A quantum dot of 17 unit cubes in three layers

Layer 1:
· · · ·
A B · ·
C D · ·

Layer 2:
E · · ·
F G H I
J K L ·

Layer 3:
M N · ·
O P Q ·
· · · ·

Layers are stacked along z, with x to the right and y up the page. Bound the lowest eigenvalue λ of the continuum −∇² in the union of A to Q, with ψ = 0 on its surface. Is the seven-point finite-difference eigenvalue a bound here?

Bounds are rounded outwards (lower ones down, upper ones up). Gaps come from the printed bounds.

Enlarging the dot lowers λ, so the enclosing 4×3×3 box gives λ ≥ π²(1/16 + 1/9 + 1/9) ≥ 2.810. The ball of the same volume 17, with a radius just under 1.5951, lies lower too (Faber–Krahn), so λ ≥ π²/1.5951² ≥ 3.879. Along a wall-to-wall chord of length ℓ, the kinetic energy is at least π²/ℓ² per unit probability. Summed over the axis-parallel chords through a point, 1/ℓ² is 1/16 + 1/9 + 1/9 = 41/144 in F; 1/16 + 1/9 + 1/4 = 61/144 in G; 1/9 + 1/9 + 1/4 = 17/36 in J, O and P; 1/16 + 1/4 + 1/4 = 9/16 in H; 1/9 + 1/4 + 1/4 = 11/18 in A, B and K; 1/4 + 1/4 + 1/4 = 3/4 in C, D and M; and no less in E, I, L, N and Q. So λ ≥ 41π²/144 ≥ 2.810.

A plane section, which costs at least its own lowest level (certified separately), can replace two of the chords. Each cube then pays for its section and for the chord normal to it.

normal | sections and their lower bounds | a cheapest cube | λ ≥
x | ACEFJMO 3.68; BDGKNP 4.66; HLQ 9.58; I 19.73 | F: 3.68 + π²/16 | 4.29
y | ABFGHIOPQ 2.69; CDJKL 4.69; EMN 9.58 | F: 2.69 + π²/9 | 3.78
z | EFGHIJKL 3.41; MNOPQ 4.69; ABCD 4.93 | F: 3.41 + π²/9 | 4.50

The inscribed 2×2×2 box ABCDFGJK gives λ ≤ 3π²/4 ≤ 7.403. A better trial state mixes the normalized ground states of four boxes, each extended by zero: u₁ on ABCDFGJK (2×2×2, level 7.403), u₂ on FGHJKL (3×2×1, level 13.44), u₃ on FGHOPQ (3×1×2, level 13.44) and u₄ on EFMO (1×2×2, level 14.81). Where they overlap, (∫uᵢuⱼ, ∫∇uᵢ·∇uⱼ) is (0.486, 2.94) for u₁u₂; (0.154, 0.170) for u₁u₃; (0.0608, −0.150) for u₁u₄; (0.360, 2.18) for u₂u₃; (0.0684, 0.0751) for u₂u₄; (0.214, 1.30) for u₃u₄. These are rounded to the safe side, and ψ = 10u₁ + u₂ + 2u₃ + u₄ has ∫ψ² ≥ 125.5288 and ∫|∇ψ|² ≤ 898.9802, so λ ≤ 7.162.

Hersch's method gives each shared face its own number p, and adds p∫ψ² over that face to the energy on one side and −p∫ψ² on the other, which changes nothing in total. Each cube then separates into intervals with these Robin coefficients at their ends (∞ at walls), and λ is at least the lowest cube's level. The table gives each interval's two coefficients and its ground state, with rounded constants and coordinates measured within the cube, and adds up the exact levels, each rounded down.

cube | x ends: ground state | y | z | level ≥
A | (∞, −0.1): sin(1.50x) | (0.2, ∞): sin(1.69(1−y)) | (∞, −0.6): sin(1.05z) | 2.26 + 2.85 + 1.10 = 6.21
B | (0.1, ∞): sin(1.63(1−x)) | (0, ∞): cos(πy/2) | (∞, −0.6): sin(1.05z) | 2.66 + 2.46 + 1.10 = 6.22
C | (∞, −0.2): sin(1.43x) | (∞, −0.2): sin(1.43y) | (∞, −0.2): sin(1.43z) | 2.05 + 2.05 + 2.05 = 6.15
D | (0.2, ∞): sin(1.69(1−x)) | (∞, 0): sin(πy/2) | (∞, −0.7): sin(0.921z) | 2.85 + 2.46 + 0.84 = 6.15
E | (∞, ∞): sin(πx) | (−2.4, ∞): sinh(2.36(1−y)) | (∞, −0.2): sin(1.43z) | 9.86 − 5.56 + 2.05 = 6.35
F | (∞, 0.1): sin(1.63x) | (0.5, 2.4): sin(1.39(1−y) + 0.53) | (0.6, 1.2): cos(1.23z − 0.45) | 2.66 + 1.93 + 1.50 = 6.09
G | (−0.1, 1.7): sin(0.955(1−x) + 0.51) | (0.7, ∞): sin(1.92(1−y)) | (0.6, 1.1): cos(1.20z − 0.46) | 0.91 + 3.68 + 1.44 = 6.03
H | (−1.7, 3.7): sinh(1.65(1−x) + 0.48) | (0.9, ∞): sin(1.99(1−y)) | (∞, 1.7): sin(2.22z) | −2.74 + 3.97 + 4.94 = 6.17
I | (−3.7, ∞): sinh(3.70(1−x)) | (∞, ∞): sin(πy) | (∞, ∞): sin(πz) | −13.66 + 9.86 + 9.86 = 6.06
J | (∞, −0.3): sin(1.35x) | (∞, −0.5): sin(1.17y) | (0.2, ∞): sin(1.69(1−z)) | 1.82 + 1.35 + 2.85 = 6.02
K | (0.3, 2.1): sin(1.26(1−x) + 0.54) | (∞, −0.7): sin(0.921y) | (0.7, ∞): sin(1.92(1−z)) | 1.59 + 0.84 + 3.68 = 6.11
L | (−2.1, ∞): sinh(2.03(1−x)) | (∞, −0.9): sin(0.542y) | (∞, ∞): sin(πz) | −4.12 + 0.29 + 9.86 = 6.03
M | (∞, 0.6): sin(1.88x) | (−1.1, ∞): sinh(0.553(1−y)) | (0.2, ∞): sin(1.69(1−z)) | 3.53 − 0.31 + 2.85 = 6.07
N | (−0.6, ∞): sin(1.05(1−x)) | (−2.2, ∞): sinh(2.14(1−y)) | (∞, ∞): sin(πz) | 1.10 − 4.58 + 9.86 = 6.38
O | (∞, 0): sin(πx/2) | (∞, 1.1): sin(2.06y) | (−1.2, ∞): sinh(0.790(1−z)) | 2.46 + 4.24 − 0.63 = 6.07
P | (0, 1.4): cos(0.967x) | (∞, 2.2): sin(2.33y) | (−1.1, ∞): sinh(0.553(1−z)) | 0.93 + 5.41 − 0.31 = 6.03
Q | (−1.4, ∞): sinh(1.14(1−x)) | (∞, ∞): sin(πy) | (−1.7, ∞): sinh(1.55(1−z)) | −1.31 + 9.86 − 2.42 = 6.13

Hence λ ≥ 6.02, set by J, which beats the planes' 4.50. Subdividing tightens this. Each row below uses the optimal p on its grid for the lower bound, and Rayleigh–Ritz with piecewise triquadratic functions for the upper one. Graded parts grow as 1:3:5 from both ends.

parts per side | numbers p | functions | lower | upper | gap/upper | time
1 | 26 | 55 | 6.12 | 6.84 | 11% | 10 ms
2 equal | 308 | 727 | 6.38 | 6.74 | 5.3% | 60 ms
4 equal | 2864 | 7183 | 6.54 | 6.71 | 2.5% | 0.8 s
4 graded | 2864 | 7183 | 6.58 | 6.70 | 1.8% | 0.9 s
6 graded | 10116 | 25895 | 6.632 | 6.689 | 0.85% | 9.7 s

On a box, the seven-point Laplacian always underestimates λ. On this region it gives, in floating point:

spacing | inner points | eigenvalue | verdict
1/2 | 55 | 6.716 | too high
1/3 | 263 | 6.778 | too high
1/4 | 727 | 6.775 | too high
1/6 | 2831 | 6.754 | too high
1/8 | 7183 | 6.738 | too high

So it is not a lower bound here.